Random isotopes in a harmonic body-centred cubic lattice: the zero-point energy

Atoms of mass 1 on an infinite body-centred cubic lattice move in three dimensions. A spring along the unit vector d costs ½K(d·(x_i − x_j))², with K = 1 to first neighbours (4 springs per atom). Independently, with probability 1/4, each atom has its mass multiplied by 9.
Bound the quantum ground-state energy per atom, e, with ħ = 1.

Bounds and ranges, including those in percent, are rounded outwards (lower ends down, upper ends up). Gaps and other percentages come from the printed bounds.

Let ξ = 1 or 1/9 be the factor on an atom's inverse mass, so that ξ_k = ⟨ξᵏ⟩ = 7/9, 61/81, 547/729, 4921/6561. With D the force-constant matrix in mass-weighted coordinates, e = ½ tr √D per atom. This is 2.28693 to 2.28990 if every ξ = 1, and 0.76231 to 0.76330 if every ξ = 1/9. It is jointly concave in the ξ's and, as a trace norm, jointly convex in their square roots. By Jensen's inequality, the uniform crystal with ξ = 7/9 gives e ≤ 2.0196, and that with ξ = 25/36 = ⟨√ξ⟩² gives e ≥ 1.9057. The latter is also the energy of two pure domains, up to rounding.

At most μ₀ = 3 modes per atom can have ω > 0. The moments μ_k = tr Dᵏ per atom are sums over closed walks on the atoms. Staying has the matrix weight Σ K ddᵀ/m, and stepping along a spring −K ddᵀ/m. Using one atom j times brings a factor ξ_j:
μ₁ = 8ξ₁ = 56/9
μ₂ = (64/3)ξ₂ + 8ξ₁² = 5080/243
μ₃ = (512/9)ξ₃ + 64ξ₁ξ₂ = 526016/6561
μ₄ = (4096/27)ξ₄ + (2048/9)ξ₁ξ₃ + (1096/9)ξ₂² + (80/3)ξ₁²ξ₂ + (32/27)ξ₁⁴ ≈ 328.2322

Now 2e sums ω over the modes, and μ_k sums ω²ᵏ. By Hölder's inequality, e ≤ ½√(μ₀μ₁) ≤ 2.1603 and e ≥ ½√(μ₁³/μ₂) ≥ 1.6973. Polynomials that are nonnegative for ω ≥ 0 and have no odd power beyond ω, summed over the modes, do better:
(ω − 1)²(ω − 2)²(ω² + 6ω + 11) = ω⁶ − 12ω⁴ + 75ω² − 108ω + 44 ≥ 0, so 216e ≤ 44μ₀ + 75μ₁ − 12μ₂ + μ₃, or e ≤ 1.9814.
ω(ω − 1.5)²(ω − 2)²(244ω³ + 1708ω² + 4309ω + 4116) = 244ω⁸ − 3194ω⁶ + 16155.25ω⁴ − 47655ω² + 37044ω ≥ 0, so 74088e ≥ 47655μ₁ − 16155.25μ₂ + 3194μ₃ − 244μ₄, or e ≥ 1.8190.

Such polynomials with n double roots need the moments up to μ_2n, and the best roots are Gauss nodes. The moments are exact, from an expansion in the fluctuations of ξ with the listed number of terms.
n | μ_2n/μ_(2n−1) | terms | e ≥ | e ≤ | gap/upper bound | seconds from n − 1 to n
2 | 4.09 | 1872 | 1.827 | 1.975 | 7.5% | 0.008
3 | 4.38 | 20080 | 1.870 | 1.940 | 3.6% | 0.04
4 | 4.54 | 201408 | 1.891 | 1.930 | 2.0% | 0.5
5 | 4.65 | 1936304 | 1.9027 | 1.9258 | 1.2% | 7
The moments haven't caught up with the lower bound from uniform crystals, and 1.9057 ≤ e ≤ 1.9258.

The random mixture lies at most 1.1% above two pure domains. At other probabilities, with n = 4 or the domains for the lower bound:
probability | μ₁ | μ₂ | e ≥ | e ≤ | excess over domains
0.1 | 328/45 | 25.867 | 2.1344 (domains) | 2.1504 | at most 0.75%
0.5 | 40/9 | 3224/243 | 1.5246 (domains) | 1.5540 | at most 2.0%
0.75 | 8/3 | 520/81 | 1.1434 (domains) | 1.1695 | at most 2.3%
0.9 | 1.6 | 1816/675 | 0.9147 (domains) | 0.9306 | at most 1.8%